Order of two Bloch levels at M in a tetragonal lattice with space group P4₂/mnm

A particle in the infinite continuum has H = −∇² + V, with

V = −0.3 C₁ − 0.6 C₂ + 0.1 C₃
C₁ = cos x cos z + cos y cos z
C₂ = sin x sin y cos z
C₃ = cos 2x + cos 2y

The coordinates are the phases bᵢ·r of the cell's reciprocal basis, so ∇² = ∂x² + ∂y² + 0.75∂z², with energies in units of ħ²b₁²/2m. Reciprocal vectors G = (h, j, l) have integer entries, and |G|² = h² + j² + 0.75l².

At Bloch vector k = (1/2, 1/2, 0), sector A is even under (x, y, z) → (y, x, z) and (−x, −y, −z), and odd under (−y, −x, z). Sector B is even under (x, y, −z) and (y, x, z), and odd under (−y, −x, z). Bound their lowest levels, E_A and E_B, and Δ = E_B − E_A.

Bounds and percentage ranges are rounded outwards (lower limits down, upper ones up). Percentages, and bounds on Δ for this V, come from the printed numbers.

Term by term V ≥ −(0.3×2 + 0.6×1 + 0.1×2) = −1.4, and subdividing the cell proves V ≥ v = −0.891.

Sector A has symmetrized waves of kinetic energy 1.25, 3.25, 3.25, …, of which 20 are needed.

function | kinetic energy t | mean square
f₁ = sin(x/2 + y/2) sin z | 1.25 | 1/4
f₂ = sin(3x/2 + y/2) sin z + sin(x/2 + 3y/2) sin z | 3.25 | 1/2
f₃ = sin(3x/2 − y/2) sin z − sin(x/2 − 3y/2) sin z | 3.25 | 1/2
f₄ = sin(x/2 + y/2) sin 2z | 3.5 | 1/4
f₅ = sin(3x/2 + 3y/2) sin z | 5.25 | 1/4
f₆ = sin(3x/2 + y/2) sin 2z + sin(x/2 + 3y/2) sin 2z | 5.5 | 1/2
f₇ = sin(3x/2 − y/2) sin 2z − sin(x/2 − 3y/2) sin 2z | 5.5 | 1/2
f₈ = sin(5x/2 + y/2) sin z + sin(x/2 + 5y/2) sin z | 7.25 | 1/2
f₉ = sin(5x/2 − y/2) sin z − sin(x/2 − 5y/2) sin z | 7.25 | 1/2
f₁₀ = sin(x/2 + y/2) sin 3z | 7.25 | 1/4
f₁₁ = sin(3x/2 + 3y/2) sin 2z | 7.5 | 1/4
f₁₂ = sin(5x/2 + 3y/2) sin z + sin(3x/2 + 5y/2) sin z | 9.25 | 1/2
f₁₃ = sin(3x/2 + y/2) sin 3z + sin(x/2 + 3y/2) sin 3z | 9.25 | 1/2
f₁₄ = sin(3x/2 − y/2) sin 3z − sin(x/2 − 3y/2) sin 3z | 9.25 | 1/2
f₁₅ = sin(3x/2 + 3y/2) sin 3z | 11.25 | 1/4
f₁₆ = sin(5x/2 + 3y/2) sin 2z + sin(3x/2 + 5y/2) sin 2z | 11.5 | 1/2
f₁₇ = sin(5x/2 + y/2) sin 3z + sin(x/2 + 5y/2) sin 3z | 13.25 | 1/2
f₁₈ = sin(5x/2 − y/2) sin 3z − sin(x/2 − 5y/2) sin 3z | 13.25 | 1/2
f₁₉ = sin(5x/2 + 3y/2) sin 3z + sin(3x/2 + 5y/2) sin 3z | 15.25 | 1/2
f₂₀ = sin(7x/2 + y/2) sin 2z + sin(x/2 + 7y/2) sin 2z | 15.5 | 1/2

C₁f₁ = (1/4) f₆
C₂f₁ = (1/8) f₄ + (1/8) f₇ − (1/8) f₁₁
C₃f₁ = −(1/2) f₃ + (1/2) f₈
Vf₁ = −0.05 f₃ − 0.075 f₄ − 0.075 f₆ − 0.075 f₇ + 0.05 f₈ + 0.075 f₁₁
C₁f₆ = (1/2) f₁ + (1/4) f₃ + (1/2) f₅ + (1/4) f₈ + (1/2) f₁₀ + (1/4) f₁₄ + (1/2) f₁₅ + (1/4) f₁₇
C₂f₆ = (1/8) f₂ + (1/8) f₉ − (1/8) f₁₂ + (1/8) f₁₃ + (1/8) f₁₈ − (1/8) f₁₉
C₃f₆ = (1/2) f₁₆ + (1/2) f₂₀
Vf₆ = −0.15 f₁ − 0.075 f₂ − 0.075 f₃ − 0.15 f₅ − 0.075 f₈ − 0.075 f₉ − 0.15 f₁₀ + 0.075 f₁₂ − 0.075 f₁₃ − 0.075 f₁₄ − 0.15 f₁₅ + 0.05 f₁₆ − 0.075 f₁₇ − 0.075 f₁₈ + 0.075 f₁₉ + 0.05 f₂₀

So f₁ has energy θ = 1.25, and squared couplings (after normalization) w₃ = 0.05²×2 = 0.005, w₄ = 0.075² = 0.005625, w₆ = 0.075²×2 = 0.01125, w₇ = 0.075²×2 = 0.01125, w₈ = 0.05²×2 = 0.005 and w₁₁ = 0.075² = 0.005625. Orthogonal to f₁ and f₆, H ≥ t + v ≥ 3.25 − 0.891 = 2.359. So E = 1.2332 is a lower bound if the Schur complement of H − E on f₁ and f₆ is nonnegative. Each other function lowers that by at most the product of its couplings over t + v − E, which leaves 1/4 × [[a, b], [b, c]], with
a = 0.0168 − 0.005/1.1258 − 0.005625/1.3758 − 0.01125/3.3758 − 0.005/5.1258 − 0.005625/5.3758 ≥ 0.00291
c = 8.5336 − 0.0225/1.1258 − 0.0225/3.1258 − 0.045/5.1258 − 0.03375/7.1258 − 0.0225/9.1258 − 0.005/9.3758 − 0.0225/11.1258 − 0.01125/13.1258 − 0.005/13.3758 ≥ 8.48664
|b| = |−0.15 − 0.0075/1.1258 + 0.0075/5.1258| ≤ 0.1552
As a > 0 and ac ≥ b², E_A ≥ 1.2332. From above, f₁ + u f₆ has energy (1.25 − 0.3 u + 11 u²)/(1 + 2 u²), and u = 0.018 gives E_A ≤ 1.2474.

Sector B starts at t = 0.5, 1.25, 2.5, …, of which 14 are needed.

function | t | mean square
g₁ = sin(x/2 + y/2) | 0.5 | 1/2
g₂ = sin(x/2 + y/2) cos z | 1.25 | 1/4
g₃ = sin(3x/2 + y/2) + sin(x/2 + 3y/2) | 2.5 | 1
g₄ = sin(3x/2 − y/2) − sin(x/2 − 3y/2) | 2.5 | 1
g₅ = sin(3x/2 + y/2) cos z + sin(x/2 + 3y/2) cos z | 3.25 | 1/2
g₆ = sin(3x/2 − y/2) cos z − sin(x/2 − 3y/2) cos z | 3.25 | 1/2
g₇ = sin(x/2 + y/2) cos 2z | 3.5 | 1/4
g₈ = sin(3x/2 + 3y/2) | 4.5 | 1/2
g₉ = sin(3x/2 + 3y/2) cos z | 5.25 | 1/4
g₁₀ = sin(3x/2 + y/2) cos 2z + sin(x/2 + 3y/2) cos 2z | 5.5 | 1/2
g₁₁ = sin(3x/2 − y/2) cos 2z − sin(x/2 − 3y/2) cos 2z | 5.5 | 1/2
g₁₂ = sin(5x/2 + y/2) + sin(x/2 + 5y/2) | 6.5 | 1
g₁₃ = sin(5x/2 + y/2) cos z + sin(x/2 + 5y/2) cos z | 7.25 | 1/2
g₁₄ = sin(3x/2 + 3y/2) cos 2z | 7.5 | 1/4

C₁g₁ = (1/2) g₅
C₂g₁ = (1/4) g₂ + (1/4) g₆ − (1/4) g₉
C₃g₁ = −(1/2) g₄ + (1/2) g₁₂
Vg₁ = −0.15 g₂ − 0.05 g₄ − 0.15 g₅ − 0.15 g₆ + 0.15 g₉ + 0.05 g₁₂
C₁g₂ = (1/4) g₃ + (1/4) g₁₀
C₂g₂ = (1/8) g₁ + (1/8) g₄ + (1/8) g₇ − (1/8) g₈ + (1/8) g₁₁ − (1/8) g₁₄
C₃g₂ = −(1/2) g₆ + (1/2) g₁₃
Vg₂ = −0.075 g₁ − 0.075 g₃ − 0.075 g₄ − 0.05 g₆ − 0.075 g₇ + 0.075 g₈ − 0.075 g₁₀ − 0.075 g₁₁ + 0.05 g₁₃ + 0.075 g₁₄

Here θ = 0.5, and w₂ = 0.15²/2 = 0.01125, w₄ = 0.05²×2 = 0.005, w₅ = 0.15² = 0.0225, w₆ = 0.15² = 0.0225, w₉ = 0.15²/2 = 0.01125 and w₁₂ = 0.05²×2 = 0.005. Keeping g₁ and g₂, with E = 0.448 below 2.5 − 0.891:
a = 0.052 − 0.005/1.161 − 0.045/1.911 − 0.01125/3.911 − 0.005/5.161 ≥ 0.0203
c = 0.401 − 0.0225/1.161 − 0.0025/1.911 − 0.0028125/2.161 − 0.005625/3.161 − 0.01125/4.161 − 0.0025/5.911 − 0.0028125/6.161 ≥ 0.3736
|b| = |−0.075 − 0.0075/1.161 − 0.0075/1.911| ≤ 0.0854
As a > 0 and ac ≥ b², E_B ≥ 0.448. From above, g₁ + u g₂ has energy (0.5 − 0.15 u + 0.625 u²)/(1 + 0.5 u²), and u = 0.2 gives E_B ≤ 0.486.

So far −0.7994 ≤ Δ ≤ −0.7472, which already puts B lower. Now let P project on a sector's n functions of least kinetic energy, listed above or not. Ritz's upper bound ignores the rest. Schur's lower bound keeps the couplings to them, but lowers V to −0.891 among them. Aronszajn's lowers W = V + 0.891 ≥ 0 to WP(PWP)⁻¹PW, and also bounds the second level, which Temple's inequality needs.

sector | n | Ritz (upper) | Schur | Aronszajn | Temple | (upper − best lower)/splitting | time
A | 1 | 1.250 | 1.232 | 1.233 | 1.210 | 2.2% | 3 ms
A | 3 | 1.248 | 1.233 | 1.234 | 1.217 | 1.8% | 3 ms
A | 7 | 1.2391 | 1.2369 | 1.2369 | 1.2332 | 0.28% | 3 ms
A | 17 | 1.2372083 | 1.2372010 | 1.2372010 | 1.2371663 | 0.00094% | 4 ms
B | 1 | 0.50 | 0.29 | 0.30 | −1.87 | 26% | 4 ms
B | 4 | 0.481 | 0.449 | 0.451 | 0.388 | 3.9% | 4 ms
B | 9 | 0.4600 | 0.4584 | 0.4585 | 0.4500 | 0.19% | 4 ms
B | 23 | 0.458712 | 0.458687 | 0.458687 | 0.458406 | 0.0032% | 7 ms
B | 51 | 0.45868910 | 0.45868905 | 0.45868905 | 0.45868804 | 6.4×10⁻⁶% | 11 ms

Hence −0.77851925 ≤ Δ ≤ −0.77851190, and B is lower. Among all the levels at this k (uncertified), E_A is shared by bands 9 and 10 and E_B is shared by bands 3 and 4.

First-order perturbation theory gives Δ = −0.75. Second order gives 1.25 − 0.005/2 − 0.005625/2.25 − 0.0225/4.25 − 0.005/6 − 0.005625/6.25 ≈ 1.237973 for A, which is provably too high, by 0.098% to 0.100% of |Δ|. For B it gives 0.5 − 0.01125/0.75 − 0.005/2 − 0.045/2.75 − 0.01125/4.75 − 0.005/6 ≈ 0.462935, which is provably too high, by about 0.55% of |Δ|.

With λV in place of V, the two unrounded second-order sums predict Δ ≈ −0.75 − 0.02504 λ².

λ | predicted | certified Δ
−1 | −0.775 | [−0.773, −0.772]
0.25 | −0.752 | [−0.752, −0.751]
0.5 | −0.756 | [−0.757, −0.756]
1 | −0.775 | [−0.779, −0.778]
2 | −0.850 | [−0.879, −0.878]
4 | −1.15 | [−1.30, −1.29]